Delsarte–Yudin and Cohn–Woo three-point bounds for 43 particles on the sphere S⁵ with the Riesz repulsion 1/r^(3/2)

N = 43 classical particles lie on the unit sphere in ℝ⁶, and r is the chord between two. The energy E sums 1/r^(3/2) over all 903 pairs, and E₀ is its minimum.

Bounds are rounded outwards (lower ones down, upper ones up). The percentages that pairs and triples leave or close come from the printed bounds, and shares of the slack are rounded so that they add up.

With t = x·y = 1 − r²/2, a pair has f(t) = 1/(2 − 2t)^(3/4). The zonal polynomials of S⁵ are P₁ = t, P₂ = (6t² − 1)/5, P₃ = (8t³ − 3t)/5, P₄ = (80t⁴ − 48t² + 3)/35, P₅ = (24t⁵ − 20t³ + 3t)/7, P₆ = (112t⁶ − 120t⁴ + 30t² − 1)/21, … By the addition theorem, each structure factor S_k = 1 + (2/43) Σ_pairs P_k(t) is a sum of squares. For h = Σ c_k P_k,
E = 924.5 c₀ − 21.5 h(1) + Σ_pairs (f − h) + 21.5 Σ_(k≥1) c_k S_k,
so E₀ ≥ 924.5 c₀ − 21.5 h(1) if h ≤ f and c₁, c₂, … ≥ 0.

Where should h touch f? The uniform moments are ⟨t^j⟩ = 0, 1/6, 0, 1/16, 0, 1/32, … If S₁ to S_m vanished, a particle's 42 partners would have Σ t^j = 43⟨t^j⟩ − 1 = −1, 37/6, −1, 27/16, −1, 11/32, … up to j = m. Rule m, the Gauss or Radau quadrature for these sums, puts w partners at each root t of a polynomial. As f's derivatives are nonnegative, its Hermite interpolant there is an h ≤ f. Each has c_k ≥ 0, and proves E₀ ≥ 21.5 Σ w f. The last column is the rule's own 1 + Σ w P_(m+1)(t), which no real configuration can make negative. All entries are calculated from the unrounded t and w.
m | polynomial | t (w) | f(t) | lower bound | S_(m+1)
1 | 42t + 1 | −0.024 (42) | 0.5842 | 527.5 | −7.4
2 | (t + 1)(246t − 31) | −1 (5.59), 0.126 (36.41) | 0.3536, 0.6578 | 557.4 | −7.2
3 | 216t² + 30t − 31 | −0.455 (18.51), 0.316 (23.49) | 0.4489, 0.7903 | 577.77 | −1.5
4 | (t + 1)(248t² − 2t − 31) | −1 (1.05), −0.350 (20.64), 0.358 (20.31) | 0.3536, 0.4749, 0.8287 | 580.568 | −0.12
5 | 128t³ + 120t² − 18t − 15 | −0.956 (1.28), −0.341 (20.58), 0.360 (20.13) | 0.3594, 0.4772, 0.8306 | 580.655 | 3.8
At m = 6, the rule has a root outside (−1, 1). Rule 5 has S₇ = 0.56, S₈ = 0.18, S₉ = 0.55, S₁₀ = 1.7, S₁₁ = 0.85, and nothing negative up to k = 20, so by duality those degrees add nothing.

For an explicit h of degree 5, round the nodes to −0.95, −0.95, −0.35, −0.35, 0.35, 0.35 (doubled where h is tangent). Calculated unrounded and shown to 6 decimals, f's divided differences are
order 0: 0.360331, 0.360331, 0.474763, 0.474763, 0.821377, 0.821377
order 1: 0.138589, 0.190721, 0.263757, 0.495162, 0.947743
order 2: 0.086886, 0.121728, 0.330578, 0.646543
order 3: 0.058069, 0.160654, 0.451379
order 4: 0.078912, 0.223634
order 5: 0.111325
h = 0.360331 + 0.138589(t + 0.95) + 0.086886(t + 0.95)² + 0.058069(t + 0.95)²(t + 0.35) + 0.078912(t + 0.95)²(t + 0.35)² + 0.111325(t + 0.95)²(t + 0.35)²(t − 0.35)
= 0.593164 + 0.441539t + 0.40786t² + 0.424104t³ + 0.329393t⁴ + 0.111325t⁵
= 0.681728 + 0.621451 P₁ + 0.504579 P₂ + 0.323047 P₃ + 0.144109 P₄ + 0.03247 P₅.
Here f − h = (t + 0.95)²(t + 0.35)²(t − 0.35)² f⁽⁶⁾(ξ)/720 ≥ 0, h(1) = 2.30738 and E₀ ≥ 580.64.

Could real particles follow rule 5? Call its shells A, B, C. The polynomials ℓ_a = Σ ℓ_ak P_k that are 1 on shell a and 0 on the others are 0.0545 − 0.0234 P₁ + 1.0284 P₂, 0.4111 − 1.384 P₁ − 1.9326 P₂, 0.5344 + 1.4074 P₁ + 0.9042 P₂. Sums of their products would be uniform averages, so a pair in shell c, at t, would carry 43 Σ ℓ_ak ℓ_bk P_k(t)/n_k − ℓ_a(1)δ_bc − ℓ_b(1)δ_ac triangles with the other sides a and b, where n_k = 1, 6, 20 counts harmonics. The table uses the unrounded t and ℓ, and takes each triangle on one of its sides.
ab on c | Gram determinant | count
AA on A | −3.494 | 0.046
AB on A | −1.569 | −0.189
AC on A | −0.301 | 0.426
BB on A | −0.369 | 1.348
BC on A | 0.074 | 19.426
CC on A | −0.421 | 0.281
BB on B | 0.573 | 7.915
BC on B | 0.722 | 11.586
CC on B | 0.537 | 7.336
CC on C | 0.705 | 11.614
The count is negative for AB on A. The count is positive, although a negative determinant forbids the triangle, for AA on A, AC on A, BB on A and CC on A.

For three distinct particles x, y, z let u = x·y, v = x·z, p = y·z − uv and q = (1 − u²)(1 − v²). The zonal polynomials of the azimuths about x become Q₀ = 1, Q₁ = p, Q₂ = (5p² − q)/4, Q₃ = (7p³ − 3pq)/4, Q₄ = (21p⁴ − 14p²q + q²)/8, Q₅ = (33p⁵ − 30p³q + 5pq²)/8, … Averaged over triples, M_k[i, j] = 41⟨u^i v^j Q_k⟩ + ⟨u^(i+j) (1 − u²)^k⟩ is positive semidefinite, by the same addition theorem, and the Gram determinant requires q ≥ p². A semidefinite program adds this up to total degree D, and interval arithmetic verifies its bound.
D | moments | nearest shells t (w) with w > 0.06, uncertified | lower bound | seconds
10 | 66 | −1 (0.9), −0.95 (0.2), −0.38 (16.8), −0.19 (4.3), 0.36 (19.9) | 580.704 | 0.9
12 | 101 | …, −0.41 (7.7), −0.31 (12.8), 0.09 (0.8), 0.36 (19.6), 0.54 (0.1) | 580.736 | 2.1
14 | 146 | …, −0.5 (1.1), −0.35 (18.4), −0.12 (1.4), 0.27 (2.4), 0.37 (17.7) | 580.752 | 8.4
16 | 203 | …, −0.38 (16.3), −0.27 (3.2), 0.01 (2), 0.36 (15), 0.4 (4.4) | 580.804 | 44

The best of 1000 numerical descents has, numerically, 4 kinds of site (16 + 16 + 10 + 1), with t from −0.999 to 0.419. Its verified energy gives 580.804 ≤ E₀ ≤ 581.096. Random positions average 639.39, so the correlation energy (the amount that the upper bound saves) is 58.29. Pairs alone leave 0.76% of the correlation energy. Triples close 11.1% of that at D = 10, 18.4% at D = 12, 22.0% at D = 14 and 33.8% at D = 16, leaving 0.50%.

At D = 14 the gain over pairs (uncertified) falls to 91% without M₀, 44% without M₁, 61% without M₂ and 71% without M₃. It stays above 95% without any one of q ≥ p², M₄ and M₅. These tests don't cover the other constraints. At D = 16, S₁ to S₇ are 0, 0, 0, 0.00077, 0.053, 3.9, 0.060 in the relaxed optimum (where 0 means under 10⁻⁴) and 9.3×10⁻⁷, 0.00083, 0.0062, 0.037, 0.087, 3.8, 0.041 in the trial. On the trial, the certificate's slack comes from M₇ (24%), M₃ (23%), M₁ (17%), penalized triangles (12%), M₀ (10%), M₄ (7%), M₂ (6%) and smaller terms (1%). No pair's slack can exceed the gap, so interval bounds on it show that a ground state has every r ≥ 0.38.